Delsarte–Yudin bounds for 12 particles on the sphere S⁷ with the attractive–repulsive power law r⁴ − 2r³

N = 12 classical particles lie on the unit sphere in ℝ⁸, and r is the chord between two. The energy E sums r⁴ − 2r³ over all 66 pairs, and E₀ is its minimum. Particles may coincide.

Bounds are rounded outwards (lower ones down, upper ones up) after allowing for numerical error, which can move even a round value. Gaps and the slack on the trial come from the printed bounds, and shares of the slack are rounded so that they add up.

Write r⁴ − 2r³ as f(t), with t = x·y = 1 − r²/2. The zonal polynomials of S⁷ are P₁ = t, P₂ = (8t² − 1)/7, P₃ = (10t³ − 3t)/7, P₄ = (40t⁴ − 20t² + 1)/21, P₅ = (56t⁵ − 40t³ + 5t)/21, … By the addition theorem, each structure factor S_k = 1 + (1/6) Σ_pairs P_k(t) is a sum of squares. For h = Σ c_k P_k,
E = 72 c₀ − 6 h(1) + Σ_pairs (f − h) + 6 Σ_(k≥1) c_k S_k,
so E₀ ≥ 72 c₀ − 6 h(1) if h ≤ f and c₁, c₂, … ≥ 0. Numerically f = −1.43 + 0.369 P₁ + 1.57 P₂ − 0.294 P₃ − 0.101 P₄ − 0.0460 P₅ − 0.0246 P₆ + … The negative P₃ term rules out h = f.

Linear programs find h, and interval arithmetic proves h ≤ f. The dual optimum (uncertified) gives a particle w partners at each contact point t, and its first negative S_k shows the least degree worth trying next.
degree | t (w) with w ≥ 0.01 | f(t) | lower bound | next S_k ≤ −0.002 (k ≤ 14) | seconds
1 | −0.091 (11) | −1.685 | −111.23 | S₂ = −0.47 | 0.07
2 | −0.125 (10.7), 1 (0.33) | −1.688, 0 | −108.01 | – | 0.07

The best of 300 descents puts the particles on 11 sites, to within r = 0.02: 1 site holding 2 and 10 sites holding 1. Pairs of sites lie at t = −0.395 (×4), −0.294 (×8), −0.198 (×8), −0.129 (×10), −0.063 (×8), 0.043 (×8), 0.157 (×1), 0.168 (×8). Its S_k start 0.042, 0.049, 1.5, 1.4, 1.0, 1.1. Its verified energy gives −108.01 ≤ E₀ ≤ −106.57. Random positions average −94.23, so the correlation energy (the amount that the upper bound saves) is 12.34. Relative to the correlation energy, the gap is 38% at degree 1 and 12% at 2.

A short certificate is exactly
h = −1.501 + 0.33 P₁ + 1.17 P₂,
with h ≤ f proved on 15 subintervals. It has h(1) = −0.001 against f(1) = 0, so E₀ ≥ −108.07. Its slack on the trial is 1.50. From unrounded values, the S_k supply 28.5% of that, including S₁ (5.5%) and S₂ (23.0%). The table shares out the rest, assigning the trial's pairs to the nearest local minimum of f − h.
t | P₁, P₂ | f | h | pairs | share of slack
−0.128 | −0.128, −0.124 | −1.687 | −1.688 | 65 | 71.4%
1 | 1, 1 | 0 | −0.001 | 1 | 0.1%

The same h gives E₀ ≥ −0.7505N² + 0.0005N for every N.
N | lower | trial's sites × occupancy | upper
10 | −75.045 | 10×1 | −74.535
11 | −90.81 | 11×1 | −89.75
12 | −108.07 | 1×2 + 10×1 | −106.57
13 | −126.83 | 3×2 + 7×1 | −125.07
14 | −147.10 | 4×2 + 6×1 | −145.31

Must particles come close? If all pairs have r ≥ r₀, h ≤ f is only needed there, and degree 14 gives E ≥ −107.71 for r₀ = 0.4, E ≥ −107.58 for r₀ = 0.5 and E ≥ −107.45 for r₀ = 0.6. The upper bound isn't exceeded, so this decides nothing.